Klein–Gordon levels of a spinless particle in a Woods–Saxon well, from both sides

In the continuum in three dimensions (ħ = c = 1, unit mass), (E − V)²ψ = (1 − ∇²)ψ with V = −1.2/(1 + e^(r − 3)). Bound the lowest positive E for ℓ = 0, ℓ = 1 and ℓ = 2. Errors are relative to the binding energy 1 − E.

Bounds are rounded outwards (lower ones down, upper ones up). Errors come from the printed numbers.

In each sector, and for any φ(r), completing a square gives 1 − ∇² ≥ M = 1 + φ′ + (2ℓ + 2)φ/r − φ². A solution needs (E − V)² ≥ M somewhere, and V ≤ 0, so E ≥ inf L with L = V + √M. From above, a trial energy E < 1 is at or above the level once ⟨(E − V)²⟩ ≥ 1 + ⟨p²⟩ in some state, so any reduced radial function u gives E ≤ ⟨V⟩ + √(1 + ⟨p²⟩ − ⟨V²⟩ + ⟨V⟩²). From a simple start, and with coefficients from convex optimization, each step adds the term that does best and can be rounded and proved in interval arithmetic, with near ties going to the shorter formula. A few of the others, picked by rank, are compared with it, using unrounded and uncertified optima. The tables give L at a few radii, the lower bound's error, and the time to round and prove it. Errors are measured from the middle of a validated node count's interval.

Take ℓ = 0.
1. With φ = 0.6, M = 1.2/r + 0.64 and L ≥ 0.216, tightest at r ≈ 1.6.
2. Adding r/(25 + r²) removes 87% of the error. That gain would be 84% as large with r e^(−0.2r) and 21% with r/(5 + r). The constant drops out. With φ = 10r/(25 + r²), M = 1 + 30/(25 + r²) − 120r²/(25 + r²)² and L ≥ 0.332, tightest at r ≈ 1.9.
3. Adding r/(4 + r²) removes 30% of the error. That gain would be 99.8% as large with r/√(4 + r²) and 3.1% with r/(0.1 + r). With φ = 11r/(25 + r²) − 0.17r/(4 + r²), M = 1 − 0.51/(4 + r²) + 33/(25 + r²) + 0.3111r²/(4 + r²)² + 3.74r²/((25 + r²)(4 + r²)) − 143r²/(25 + r²)² and L ≥ 0.337, tightest at r ≈ 0 and 2.2.
4. Adding r e^(−0.5r) removes 70% of the error. That gain would be 93% as large with r/(0.25 + r²) and 88% with 1/(0.5 + r). With φ = 11.8r/(25 + r²) − 1.2r/(4 + r²) + 0.272r e^(−0.5r), φ′ + 2φ/r = 11.8(75 + r²)/(25 + r²)² − 1.2(12 + r²)/(4 + r²)² + 0.136(6 − r)e^(−0.5r) and L ≥ 0.3452, tightest at r ≈ 0.72 and 2.4.
A node count gives 0.348646 < E < 0.348647.
step | L(0.4) | L(0.99) | L(1.7) | L(2.6) | L(4) | error | time
1 | 0.791 | 0.303 | 0.217 | 0.331 | 0.647 | 20% | 20 ms
2 | 0.353 | 0.349 | 0.334 | 0.349 | 0.445 | 2.6% | 50 ms
3 | 0.353 | 0.356 | 0.343 | 0.342 | 0.387 | 1.8% | 0.1 s
4 | 0.3511 | 0.3471 | 0.3492 | 0.3461 | 0.3637 | 0.53% | 0.2 s
u = r e^(−0.7r) has ⟨p²⟩ = 0.49, ⟨V⟩ ≈ −0.8091 and ⟨V²⟩ ≈ 0.7297, so the root is about 1.1895 and E ≤ 0.381 (5.0%). u = r e^(−1.58√(r² + 16)) has ⟨p²⟩ ≈ 0.495510, ⟨V⟩ ≈ −0.857196 and ⟨V²⟩ ≈ 0.775943, so the root is about 1.205965 and E ≤ 0.34877 (0.019%). The Schrödinger level, near 0.3898 with its rest mass, is too high by about 6.3%.

Take ℓ = 1.
1. With φ = 0.8, M = 3.2/r + 0.36 and L ≥ 0.518, tightest at r ≈ 2.2.
2. Adding r/(25 + r²) removes 85% of the error. That gain would be 85% as large with r e^(−0.2r). The constant drops out. With φ = 11.4r/(25 + r²), M = 1 + 57/(25 + r²) − 152.76r²/(25 + r²)² and L ≥ 0.611, tightest at r ≈ 2.5 and 6.7.
3. Adding r/√(4 + r²) removes 45% of the error. That gain would be 54% as large with r/(4 + r²). With φ = 14r/(25 + r²) − 0.278r/√(4 + r²), M = 1 − 1.39/√(4 + r²) − 0.077284r²/(4 + r²) + 70/(25 + r²) + 0.278r²/(4 + r²)^(3/2) + 7.784r²/((25 + r²)√(4 + r²)) − 224r²/(25 + r²)² and L ≥ 0.6182, tightest at r ≈ 0, 2.4 and 6.2.
A node count gives 0.627023 < E < 0.627024.
step | L(0.8) | L(1.6) | L(2.4) | L(3.3) | L(5) | error | time
1 | 1.008 | 0.574 | 0.526 | 0.642 | 0.857 | 29% | 20 ms
2 | 0.673 | 0.635 | 0.612 | 0.628 | 0.640 | 4.3% | 50 ms
3 | 0.6414 | 0.6301 | 0.6183 | 0.6315 | 0.6332 | 2.4% | 0.1 s
u = r² e^(−0.88r) has ⟨p²⟩ = 0.7744, ⟨V⟩ ≈ −0.6531 and ⟨V²⟩ ≈ 0.5102, so the root is about 1.3003 and E ≤ 0.648 (5.6%). u = r² e^(−1.67√(r² + 16)) has ⟨p²⟩ ≈ 0.822920, ⟨V⟩ ≈ −0.702394 and ⟨V²⟩ ≈ 0.547437, so the root is about 1.329978 and E ≤ 0.62759 (0.15%).

Take ℓ = 2.
1. With φ = 0.7, M = 4.2/r + 0.51 and L ≥ 0.714, tightest at r ≈ 2.3 and ∞.
2. Adding r e^(−0.2r) removes 80% of the error. That gain would be 98% as large with r/(25 + r²). The constant drops out. With φ = 0.595r e^(−0.2r), M = 1 + 4.165e^(−0.2r) − 0.119r e^(−0.2r) − 0.354025r²e^(−0.4r) and L ≥ 0.843, tightest at r ≈ 2.4 and 8.1.
3. Adding r/(2 + r) removes 35% of the error. That gain would be 88% as large with r/√(100 + r²). With φ = 0.79r e^(−0.2r) − 0.47r/(2 + r), M = 1 + 5.53e^(−0.2r) − 0.158r e^(−0.2r) − 3.29/(2 + r) − 0.6241r²e^(−0.4r) + 0.7426r²e^(−0.2r)/(2 + r) + 0.47r/(2 + r)² − 0.2209r²/(2 + r)² and L ≥ 0.854, tightest at r ≈ 2.6 and 7.1.
A node count gives 0.874875 < E < 0.874876.
step | L(1) | L(2.1) | L(3) | L(4.2) | L(7) | error | time
1 | 1.113 | 0.731 | 0.782 | 0.951 | 1.032 | 129% | 20 ms
2 | 0.962 | 0.849 | 0.860 | 0.913 | 0.854 | 25% | 50 ms
3 | 0.971 | 0.865 | 0.861 | 0.897 | 0.856 | 17% | 0.1 s
u = r³ e^(−0.99r) has ⟨p²⟩ = 0.9801, ⟨V⟩ ≈ −0.49440 and ⟨V²⟩ ≈ 0.32460, so the root is about 1.37838 and E ≤ 0.8840 (7.3%). u = r^4.15 e^(−1.41r) has ⟨p²⟩ ≈ 1.059839, ⟨V⟩ ≈ −0.536764 and ⟨V²⟩ ≈ 0.352897, so the root is about 1.412465 and E ≤ 0.87571 (0.67%).

Without the node counts, the best bounds above put the steps from one of these levels to the next between 0.269 and 0.283, and between 0.226 and 0.258.